Is there a gap in a qubit chain with the moves 001 ↔ 111, 010 ↔ 110 and 100 ↔ 101?

Each site of an infinite chain has the states |0⟩, |1⟩, and H = Σhᵢ, where hᵢ acts on 3 consecutive sites as P₁ + 3P₂ + 2P₃ + (1/2)P₄, with orthogonal projectors on
P₁: 2|001⟩ − 3|111⟩
P₂: 2|010⟩ + |110⟩
P₃: |100⟩ − 2|101⟩
P₄: |011⟩
Bound Δ, the infimum of the positive spectrum over all finite defects and domain walls between zero-energy states.

All bounds are rounded outwards (lower ones down, upper ones up). The percentage width comes from the printed bounds, as does the percentage after “at least”, which is rounded down.

Up to period 3, the repeating pattern on which no term acts is 0.

Upper bounds. H maps a finite defect in such patterns only to other shapes and positions of it, and any positive level among these is at least Δ (z is the Bloch phase per step, tried at ±1). A search of hundreds of defects for low levels gave this example:
- …000 1 000… reaches more than 1000 shapes. Keeping 3, 10, 40, 200, 1000 of them, always adding the narrowest neighbour (widths up to 3, 5, 7, 9, 11), and minimizing ⟨H²⟩/⟨H⟩, which ignores zero modes, gives Δ ≤ 1.66, 0.902, 0.663, 0.642, 0.641, the last at z = −1.

On 4 sites, h₁+h₂ splits the strings on which it acts into connected classes:
0001 0111: [[8,−12], [−12,31]]/26, characteristic polynomial 26x² − 39x + 4, eigenvalues (39 − √1105)/52, (39 + √1105)/52
0010 0110 1000 1010 1110: [[352,156,0,0,−60], [156,143,0,0,0], [0,0,52,−104,0], [0,0,−104,520,156], [−60,0,0,156,168]]/130, characteristic polynomial 3250x⁵ − 30875x⁴ + 91670x³ − 91240x² + 30240x − 2592, eigenvalues 0.131, 0.402, 0.969, 3.39, …
0011 1001 1011 1111: [[105,0,0,−60], [0,92,−104,−60], [0,−104,273,0], [−60,−60,0,180]]/130, characteristic polynomial 3380x⁴ − 16900x³ + 26005x² − 12768x + 1368, eigenvalues 0.147, 0.645, 1.70, 2.50
0100 0101 1100 1101: [[14,−4,6,0], [−4,20,0,6], [6,0,5,−4], [0,6,−4,11]]/5, eigenvalues 0, 2, 3, 5

On 5 sites, h₁+h₂+h₃ has these classes:
the 21 strings connected to 00001: eigenvalues 0.123, 0.144, 0.230, 0.388, …
the 10 strings connected to 00010: eigenvalues 0.166, 0.515, 1.42, 1.58, …

A short certificate, checked exactly, is M = 0.21{h₁,h₂} + 0.38{h₂,h₃} + 0.41{h₃,h₄} + 0.72{h₁,h₃} + 0.28{h₂,h₄} + {h₁,h₄} + ΣᵢΣ_P aᵢ(P) g(P) Pᵢ ≥ 0, where h = Σg(P) P:
projector | g | a₁, a₂, a₃, a₄ | g − Σa
P₁ | 1 | 0.26, 0.35, −0.2, 0.35 | 0.24
P₂ | 3 | 0, 0.9, 1.45, 0.41 | 0.24
P₃ | 2 | 0.7, 0.7, 0.48, −0.12 | 0.24
P₄ | 1/2 | 0.1, 0, 0.1, 0.06 | 0.24
The anticommutators have total weight 1 at each distance up to 3, as in H², and farther terms commute and have products ≥ 0. So the translates of M add up to at most H² − 0.24H, and Δ ≥ 0.24.

Lower bounds. Let εₘ be the least nonzero level of m consecutive terms with open ends. Terms more than 2 apart commute, so their products are ≥ 0, and ‖h‖ ≤ 3. Squaring the block and adding its translates, as Knabe did, then gives Δ ≥ (mεₘ − 2² × 3)/(m − 2), which no length below makes positive. More flexibly, a semidefinite program makes Σᵢⱼhᵢhⱼ/(m − |i − j|) − γΣhᵢ/m + Y⊗1 − 1⊗Y ≥ 0 on the block, where Y acts on the excited states of m − 1 terms, within each class of strings that they connect. Over all translates Y cancels and only distant products are missing, so H² ≥ γH and Δ ≥ γ.
m | largest matrix | εₘ ≥ | in the class of | unknowns in Y | γ | seconds
3 | 21 | 0.1226 | 00001 | 34 | fails (≈ −0.012) | 0.04
4 | 42 | 0.1385 | 000001 | 286 | 0.530 | 0.1
5 | 85 | 0.1399 | 0000001 | 1134 | 0.603 | 0.9
6 | 170 | 0.1401 | 00000001 | 4558 | 0.629 | 24
7 | 341 | 0.1401 | 000000001 | – | not run | 0.1

What mattered at m = 5. Each version of that inequality is limited by a worst block state (uncertified), whose products at distance 0, 1, … add up to about the best γ, in units of its energy. With Y = 0 it has 4, 55, 32, 8, 1% of its energy on successive terms, whereas Y forces equal shares.
version | % of its energy in the leading parts of h | products by distance | γ
Y = 0 | P₃: 58, P₂: 32, P₁: 8, P₄: 2 | 2.224, −1.984, −0.743, 0.075, 0.012 | none
no products beyond distance 2 | P₄: 59, P₁: 19, P₂: 12, P₃: 10 | 1.034, −0.517, −0.112 | 0.405
full | P₄: 60, P₁: 19, P₃: 11, P₂: 10 | 1.010, −0.507, −0.066, 0.118, 0.049 | 0.603

So 0.629 ≤ Δ ≤ 0.641, a width of 1.9% of the upper bound. The level ε₇ ≤ 0.1402, with ≈0, <1, 1, 2, 13, 43, 41% of its energy on successive terms, lies at least 77% below Δ: the ends put it inside the bulk gap.